Heat-bath dynamics of sequences of 5 letters with forbidden neighbours

Each site of an infinite chain holds one of a, b, c, d, e. There may be no string ae, bd, cd, ce, db, dc, dd, ea, ec or ee. All allowed configurations have equal weight. At rate 1 each site is redrawn given all the others. Bound the generator's gap Δ in equilibrium.

All bounds are rounded outwards (lower ones down, upper ones up). The percentage width comes from the printed bounds, as does the percentage after “at least”, which is rounded down.

Minus the generator is H = Σhᵢ, with projectors hᵢ = 1 − (conditional average over site i). In each context, with a dot for that site, the odds of a:b:c:d:e are
1:1:1:1:0 in a·a
1:1:1:0:0 in a·b a·c b·a b·c c·a c·b c·c
0:1:0:1:0 in a·e e·a e·e
1:1:1:0:1 in b·b
1:0:0:0:1 in b·d d·b d·d
Elsewhere its value is forced.
The moves connect all fillings of 3 or more sites, so only constants are invariant.

H² is H plus anticommutators, and only nearby ones can be negative. They obey {hᵢ,hⱼ} ≥ −c(hᵢ + hⱼ), with c the largest canonical correlation below 1 between the two sites, given the rest. The leading cases, one for each nonzero value:
context | joint weights | c²
a··a | [[1,1,1,1,0], [1,1,1,0,0], [1,1,1,0,0], [1,0,0,0,0], [0,0,0,0,0]] | 144x² − 49x + 4 = 0, x = (49 + √97)/288
a··b | [[1,1,1,0,0], [1,1,1,0,1], [1,1,1,0,0], [1,0,0,0,1], [0,0,0,0,0]] | 144x² − 49x + 1 = 0, x = (49 + 5√73)/288
a··c | [[1,1,1,0,0], [1,1,1,0,0], [1,1,1,0,0], [1,0,0,0,0], [0,0,0,0,0]] | 1/6
a··d | [[1,0,0,0,0], [1,0,0,0,1], [1,0,0,0,0], [1,0,0,0,1], [0,0,0,0,0]] | 1/4
a··e | [[0,1,0,1,0], [0,1,0,0,0], [0,1,0,0,0], [0,0,0,0,0], [0,0,0,0,0]] | 1/3
So c ≤ 0.578: H² ≥ (1 − 2c)H has coefficient −0.156 and fails.

The transfer matrix on a, b, c, d, e is [[1,1,1,1,0], [1,1,1,0,1], [1,1,1,0,0], [1,0,0,0,1], [0,1,0,1,0]]. From (x − 1)(x² + x − 1)(x² − 3x − 1) = 0 its top eigenvalue is (3 + √13)/2, with eigenvector (1, 1, 0.8685, 0.4343, 0.4343). Unrounded, these give P(aa) = 0.0967, P(ab) = 0.0967, P(ac) = 0.0840, P(ad) = 0.0420, P(ba) = 0.0967, P(bb) = 0.0967, P(bc) = 0.0840, P(be) = 0.0420, P(ca) = 0.0840, P(cb) = 0.0840, P(cc) = 0.0729, P(da) = 0.0420, P(de) = 0.0182, P(eb) = 0.0420, P(ed) = 0.0182, which add up to 1 before rounding.

Upper bounds. A test function Σₓe^(ikx)uₓ gives Δ ≤ f/S, its Dirichlet form over its variance, per site. Below, [w] is 1 where the string w occurs and 0 elsewhere. For u = [d] − [e] at k = π, f sums probability × rate × |change|² over one direction of each move that contributes: a(d→a)a 0.029275 × 1/4 × 1; a(d→b)a 0.029275 × 1/4 × 1; a(d→b)e 0.012713 × 1/2 × 1; a(d→c)a 0.029275 × 1/4 × 1; b(e→a)b 0.029275 × 1/4 × 1; b(e→a)d 0.012713 × 1/2 × 1; b(e→b)b 0.029275 × 1/4 × 1; b(e→c)b 0.029275 × 1/4 × 1; d(e→a) 0.018233 × 1/2 × 1; e(d→b) 0.018233 × 1/2 × 1. S is the Fourier sum of the covariances at all distances, and both come from unrounded values. The best few distinct bounds from each length of string, with k the best multiple of π/2 or π/3 for each u:
u | mean | covariance at distance 0, 1, … | k | S | f | Δ ≤
[d] | 0.0602 | 0.0566, −0.00363, 0.00741 | π | 0.08778 | 0.03743 | 0.427
[a] − [d] | 0.259 | 0.312, −0.0544, 0.0356 | π | 0.550 | 0.233 | 0.424
[c] − [d] | 0.181 | 0.268, 0.0403, 0.0226 | 0 | 0.4052 | 0.2175 | 0.537
[d] − [e] | 0 | 0.120, −0.0365, 0.0221 | π | 0.2774 | 0.07486 | 0.270
[ad] | 0.0420 | 0.0402, −0.00176, 0.00209 | π | 0.05046 | 0.03743 | 0.742
[de] | 0.0182 | 0.0179, −0.000332, 0.00134 | π | 0.02290 | 0.01823 | 0.797
Optimizing u on 2, 3, 4 sites (10, 34, 112 parameters, 0.07 s) gives Δ ≤ 0.195, 0.1861, 0.1857 at k = π.

Lower bounds. Let εₘ be the least nonzero level of m consecutive terms with the worst fixed boundary. Terms more than 1 apart commute, so their products are ≥ 0, and ‖h‖ ≤ 1. Squaring the block and adding its translates, as Knabe did, then gives Δ ≥ (mεₘ − 1)/(m − 1). Gosset and Mozgunov's weights j(m + 1 − j) on the terms give (25/21)(ε₄ − 1/5) at m = 4. A semidefinite program also finds a γ for which H² − γH splits into positive m-term pieces and positive distant products, so Δ ≥ γ.
m | largest matrix | εₘ ≥ | that boundary | Knabe | Gosset–Mozgunov | unknowns in the program | γ | seconds
2 | 12 | 0.4226 | a…e | none | none | 39 | fails (≈ −0.14) | 0.06
3 | 39 | 0.2928 | d…e | none | none | 578 | 0.161 | 0.5
4 | 127 | 0.2859 | a…b | 0.0478 | 0.102 | 6838 | 0.1817 | 50

So 0.1817 ≤ Δ ≤ 0.1857, a width of 2.2% of the upper bound. The level ε₄ exceeds Δ by at least 53%.